A moment bootstrap for the Hubbard model on the dimerized zigzag ladder at n = 1

Spin-½ electrons move on an infinite one-dimensional lattice with sites A and B in each cell. Each cell's bonds, with the far end's cell offset in brackets, are of three types:
  α (strong): A–B, with t = 1
  β (weak): B–A(1), with t = 0.8
  γ (second neighbours): A–A(1), B–B(1), with t = −0.3
Each site has four bonds.

  H = −Σ_bonds t T_ij + Σ_sites U d_i,

with T_ij = Σ_σ (c†_iσ c_jσ + h.c.), n_i = n_i↑ + n_i↓ and d_i = n_i↑ n_i↓. Here U = 16. There is n = 1 electron per site, and e is the ground-state energy per site. Which families of operators raise the lower bound on e most?

Bounds on e are rounded outwards (lower ones down, upper ones up). Gaps and percentages come from the rounded bounds.

For any operators O_a, the matrix ⟨O_a† O_b⟩ is positive semidefinite. The expectation values (moments) of a ground state averaged over the symmetries of H obey this. So the least energy of all symmetric moments that do, and that have the given density, is a lower bound, which a sum of squares certifies. Sites are named by position, so B1 is site B of cell 1. The equation of motion
  [c↑(A1), H] = 0.3 [c↑(A0) + c↑(A2)] − 0.8 c↑(B0) + 16 n↓(A1) c↑(A1) − c↑(B1)
suggests which O to try.

Positive density matrices on single bonds, kept throughout, give e ≥ −0.66477. At that optimum the amplitudes g = ⟨c†_i↑ c_j↑⟩ around a site have Σg² = 4 × 0.2573² ≈ 0.265, above Pauli's limit ⟨n↑⟩(1 − ⟨n↑⟩) = 0.500 × 0.500 ≈ 0.250. Operators are taken from windows: those of radius 0 and 1, counted in bonds, around the sites A0 B0 A1 B1 hold 4 and 8 sites. Taking as O every c_i and c†_i in the largest window gives −0.63445. That optimum has Σg² = 4 × 0.207² ≈ 0.171. The site is empty, spin up, spin down or doubly occupied with probabilities 0.0224, 0.4776, 0.4776 and 0.0224, for which Cauchy–Schwarz allows 0.4776(√0.0224 + √0.0224)² ≈ 0.043, so no state has these moments. Adding b_iσ = (2n_i,−σ − 1)c_iσ gives −0.21688.

Upper bounds come from trial states. Uncorrelated sites, filled at random so as to minimize just the on-site terms, have energy 0. A Hartree–Fock state (local spins up to 0.49, hardly any net spin) gives e ≤ −0.10218. Matrix-product states of bond dimension 16 and 40 give e ≤ −0.15147 and −0.15149. A gap is the distance from a lower bound to −0.15149, relative to the energy 0.15149 gained over the uncorrelated sites.

Each round now tries every remaining family and keeps the best. One-site operators fill the window of radius 1, and the others that of radius 0, which has 5 bonds. Here a pair i, j is a bond; a triple i, j, k is any three connected sites; l is two bonds from i; ñ_i = n_i − 1; S is the spin. Adjoints and all spin components are included. The 4-site ρ is the density matrix of the sites A0 B0 A1 B1. A ground state also has ⟨[H, O]⟩ = 0, which is tried for number-conserving O of low degree whose equation needs no new moments. Each entry is the rise of the rounded lower bound, in percent of the distance 0.06539 from −0.21688 to the upper bound, and 0 stands for anything under 0.05.
family | new moments at first | round 1 | round 2 | round 3 | round 4
{n_i, n_i², S_i, c†_i c_j} | 81 | 20.2 | 0.3 | 0.1 | 0
{c_i c_i, c_i c_j} | 32 | 0.2 | 0.2 | 0 | 0
ñ_i c_j | 59 | 12.6 | 0.2 | 0.1 | 0.1
S_i c_j | 65 | 86.2 | 1.5 | kept | kept
c†_i c_j c_j | 65 | 7.4 | 0.4 | 0.2 | 0.1
ñ_i ñ_j | 6 | 0 | 0 | 0 | 0
ñ_i b_j | 59 | 13.2 | 0.1 | 0.1 | 0.1
c†_i c_j c_k | 187 | 11.5 | 0.4 | 0.2 | 0.2
S_i c_l | 14 | 1.0 | 0.2 | 0.4 | kept
S_i S_l | 2 | 0 | 0 | 0 | 0
4-site ρ | 477 | 91.0 | kept | kept | kept
⟨[H, O]⟩ = 0 | 0 | 0.1 | 0.5 | 0 | 0.1
Most of what S_i c_j offered in round 1 is also supplied by 4-site ρ. Most of what {n_i, n_i², S_i, c†_i c_j} offered in round 1 is also supplied by 4-site ρ.

In the ladder each row adds to those above it. The last columns are some uncertified means at one optimum. Sums and limits use their unrounded values.
added | moments | largest matrix | seconds for this solve alone | lower bound | gap | d_i | T_ij on α | T_ij on β | T_ij on γ | S_i·S_j on γ | Σg² | its Cauchy–Schwarz limit
bonds only | 28 | 4 | <0.1 | −0.66477 | 339% | 0.036 | 1.029 | 1.029 | −1.029 | −0.697 | 0.265 | 0.066
c_i | 35 | 8 | <0.1 | −0.63445 | 319% | 0.022 | 0.827 | 0.827 | −0.827 | −0.716 | 0.171 | 0.043
b_i | 51 | 16 | <0.1 | −0.21688 | 43% | 0.012 | 0.462 | 0.376 | −0.115 | −0.468 | 0.024 | 0.024
4-site ρ | 528 | 36 | 0.7 | −0.15736 | 3.9% | 0.010 | 0.441 | 0.229 | −0.003 | 0.203 | 0.015 | 0.019
S_i c_j | 558 | 36 | 0.7 | −0.15639 | 3.2% | 0.010 | 0.443 | 0.212 | −0.009 | 0.191 | 0.015 | 0.019
S_i c_l | 564 | 36 | 0.8 | −0.15615 | 3.1% | 0.010 | 0.443 | 0.210 | −0.009 | 0.188 | 0.015 | 0.019
c†_i c_j c_k | 654 | 52 | 1 | −0.15604 | 3.0% | 0.009 | 0.442 | 0.210 | −0.009 | 0.188 | 0.015 | 0.019
all the others at once | 808 | 82 | 2 | −0.15467 | 2.1% | 0.009 | 0.446 | 0.195 | −0.015 | 0.155 | 0.015 | 0.018
A spin with four neighbours has Σ_j S_i·S_j ≥ −1.5. In the row 'b_i', a site holds a spin with probability 0.975, which allows −1.463, yet the sum is −2.357. The later rows respect this to 0.01.

From the bound −0.15604 after round 4, leaving out c_i costs 0.00163; b_i costs 0.00119; S_i c_j costs 0.00094; 4-site ρ costs 0.00077; S_i c_l costs 0.00021; c†_i c_j c_k costs 0.00011.

Result: −0.15467 ≤ e ≤ −0.15149, a gap of 2.1%. The best mean-field energy found, −0.10218, is too high by 0.04931 to 0.05249.